Pair creation of bosons on a graph of five sites and five bonds

The a are boson annihilation operators. Enclose the lowest eigenvalue E₀ of
  (a) H = 10a₁†a₁ + 10a₂†a₂ + 10a₃†a₃ + 10a₄†a₄ + 10a₅†a₅ + (2a₁a₂ + 2a₂a₃ + a₂a₄ + 2a₃a₄ + 2a₄a₅ + h.c.)
  (b) H = 10a₁†a₁ + 11a₂†a₂ + 11a₃†a₃ + 11a₄†a₄ + 10a₅†a₅ − (2a₁a₂ − 4a₂a₃ − 2a₂a₄ − 4a₃a₄ + 2a₄a₅ + h.c.)
  (c) H = 8a₁†a₁ + 6a₂†a₂ + 8a₃†a₃ + 6a₄†a₄ + 8a₅†a₅ + (a₁a₂ + a₂a₃ + 2a₂a₄ + a₃a₄ + a₄a₅ + h.c.)

Bounds are rounded outwards (lower ones down, upper ones up). Percentages come from the rounded numbers as printed.

(a) Write |A|² for A†A, and share each pair term between the squares of its two sites:
  |9a₁ + a₂†|² = 1 + 81a₁†a₁ + a₂†a₂ + (9a₁a₂ + h.c.)
  |2a₁† + 18a₂ + 2a₃† + a₄†|² = 9 + 4a₁†a₁ + 324a₂†a₂ + 4a₃†a₃ + a₄†a₄ + (36a₁a₂ + 4a₃†a₁ + 2a₄†a₁ + 36a₂a₃ + 18a₂a₄ + 2a₄†a₃ + h.c.)
  |a₂† + 9a₃ + a₄†|² = 2 + a₂†a₂ + 81a₃†a₃ + a₄†a₄ + (9a₂a₃ + a₄†a₂ + 9a₃a₄ + h.c.)
  |a₂† + 2a₃† + 18a₄ + 2a₅†|² = 9 + a₂†a₂ + 4a₃†a₃ + 324a₄†a₄ + 4a₅†a₅ + (2a₃†a₂ + 18a₂a₄ + 2a₅†a₂ + 36a₃a₄ + 4a₅†a₃ + 36a₄a₅ + h.c.)
  |a₄† + 9a₅|² = 1 + a₄†a₄ + 81a₅†a₅ + (9a₄a₅ + h.c.)
Subtracting these from H with weights 1/9, 1/36, 1/9, 1/36, 1/9 leaves R, where
  36R = −34 + 32a₁†a₁ + 27a₂†a₂ + 28a₃†a₃ + 27a₄†a₄ + 32a₅†a₅ − (4a₃†a₁ + 2a₄†a₁ + 2a₃†a₂ + 4a₄†a₂ + 2a₅†a₂ + 2a₄†a₃ + 4a₅†a₃ + h.c.).
Its quadratic part is diagonally dominant, hence nonnegative, so E₀ ≥ −17/18 ≥ −0.9445.

For an upper bound, take (11 − a₁†a₂† − a₂†a₃† − a₂†a₄† − a₃†a₄† − a₄†a₅†)|0⟩. With amplitudes v₀ and vᵢⱼ, pair couplings g and frequencies ω, the energy is 2v₀Σ gᵢⱼvᵢⱼ + Σ (ωᵢ + ωⱼ)vᵢⱼ² over the squared norm. So ⟨H⟩ = [22·(−9) + 20 + 20 + 20 + 20 + 20]/126 = −7/9 ≤ −0.7777.

Hence −0.9445 ≤ E₀ ≤ −0.7777, a gap of 21% of the trial energy's depth below the vacuum (at 0). Numerically (uncertified) E₀ ≈ −0.8759, so the upper bound has 59% of the slack.

(b) Take
  |9a₁ − a₂†|² = 1 + 81a₁†a₁ + a₂†a₂ − (9a₁a₂ + h.c.)
  |−a₁† + 9a₂ + 2a₃† + a₄†|² = 6 + a₁†a₁ + 81a₂†a₂ + 4a₃†a₃ + a₄†a₄ − (9a₁a₂ + 2a₃†a₁ + a₄†a₁ − 18a₂a₃ − 9a₂a₄ − 2a₄†a₃ + h.c.)
  |2a₂† + 9a₃ + 2a₄†|² = 8 + 4a₂†a₂ + 81a₃†a₃ + 4a₄†a₄ + (18a₂a₃ + 4a₄†a₂ + 18a₃a₄ + h.c.)
  |a₂† + 2a₃† + 10a₄ − a₅†|² = 6 + a₂†a₂ + 4a₃†a₃ + 100a₄†a₄ + a₅†a₅ + (2a₃†a₂ + 10a₂a₄ − a₅†a₂ + 20a₃a₄ − 2a₅†a₃ − 10a₄a₅ + h.c.)
  |−a₄† + 9a₅|² = 1 + a₄†a₄ + 81a₅†a₅ − (9a₄a₅ + h.c.)
Subtracting these from H with weights 1/9, 1/9, 1/9, 1/10, 1/9 leaves R, where
  90R = −214 + 80a₁†a₁ + 121a₂†a₂ + 104a₃†a₃ + 30a₄†a₄ + 81a₅†a₅ + (20a₃†a₁ + 10a₄†a₁ − 18a₃†a₂ − 40a₄†a₂ + 9a₅†a₂ − 20a₄†a₃ + 18a₅†a₃ + h.c.).
The quadratic part of 90R is (5/4)|8a₁ + 2a₃ + a₄|² + |a₂ + 2a₃ + 9a₅|² + (10/3)|6a₂ − a₃ − 2a₄|² + (25/132)|22a₃ − 7a₄|² + (135/22)|a₄|², so E₀ ≥ −107/45 ≥ −2.3778.

For an upper bound, take (12 + a₁†a₂† − 2a₂†a₃† − a₂†a₄† − 2a₃†a₄† + a₄†a₅†)|0⟩. So ⟨H⟩ = [24·(−22) + 21 + 22·4 + 22 + 22·4 + 21]/155 = −288/155 ≤ −1.8580.

Hence −2.3778 ≤ E₀ ≤ −1.8580, a gap of 28% of the trial energy's depth below the vacuum (at 0). Numerically E₀ ≈ −2.2134, so the upper bound has 68% of the slack.

(c) Take
  |14a₁ + a₂†|² = 1 + 196a₁†a₁ + a₂†a₂ + (14a₁a₂ + h.c.)
  |a₁† + 10a₂ + a₃† + 2a₄†|² = 6 + a₁†a₁ + 100a₂†a₂ + a₃†a₃ + 4a₄†a₄ + (10a₁a₂ + a₃†a₁ + 2a₄†a₁ + 10a₂a₃ + 20a₂a₄ + 2a₄†a₃ + h.c.)
  |a₂† + 14a₃ + a₄†|² = 2 + a₂†a₂ + 196a₃†a₃ + a₄†a₄ + (14a₂a₃ + a₄†a₂ + 14a₃a₄ + h.c.)
  |2a₂† + a₃† + 10a₄ + a₅†|² = 6 + 4a₂†a₂ + a₃†a₃ + 100a₄†a₄ + a₅†a₅ + (2a₃†a₂ + 20a₂a₄ + 2a₅†a₂ + 10a₃a₄ + a₅†a₃ + 10a₄a₅ + h.c.)
  |a₄† + 14a₅|² = 1 + a₄†a₄ + 196a₅†a₅ + (14a₄a₅ + h.c.)
Subtracting these from H with weights 1/28, 1/20, 1/28, 1/20, 1/28 leaves R, where
  140R = −104 + 133a₁†a₁ + 102a₂†a₂ + 126a₃†a₃ + 102a₄†a₄ + 133a₅†a₅ − (7a₃†a₁ + 14a₄†a₁ + 14a₃†a₂ + 5a₄†a₂ + 14a₅†a₂ + 14a₄†a₃ + 7a₅†a₃ + h.c.).
Its quadratic part is diagonally dominant, hence nonnegative, so E₀ ≥ −26/35 ≥ −0.7429.

For an upper bound, take (13 − a₁†a₂† − a₂†a₃† − 2a₂†a₄† − a₃†a₄† − a₄†a₅†)|0⟩. So ⟨H⟩ = [26·(−8) + 14 + 14 + 12·4 + 14 + 14]/177 = −104/177 ≤ −0.5875.

Hence −0.7429 ≤ E₀ ≤ −0.5875, a gap of 26% of the trial energy's depth below the vacuum (at 0). Numerically E₀ ≈ −0.6498, so the lower bound has 60% of the slack.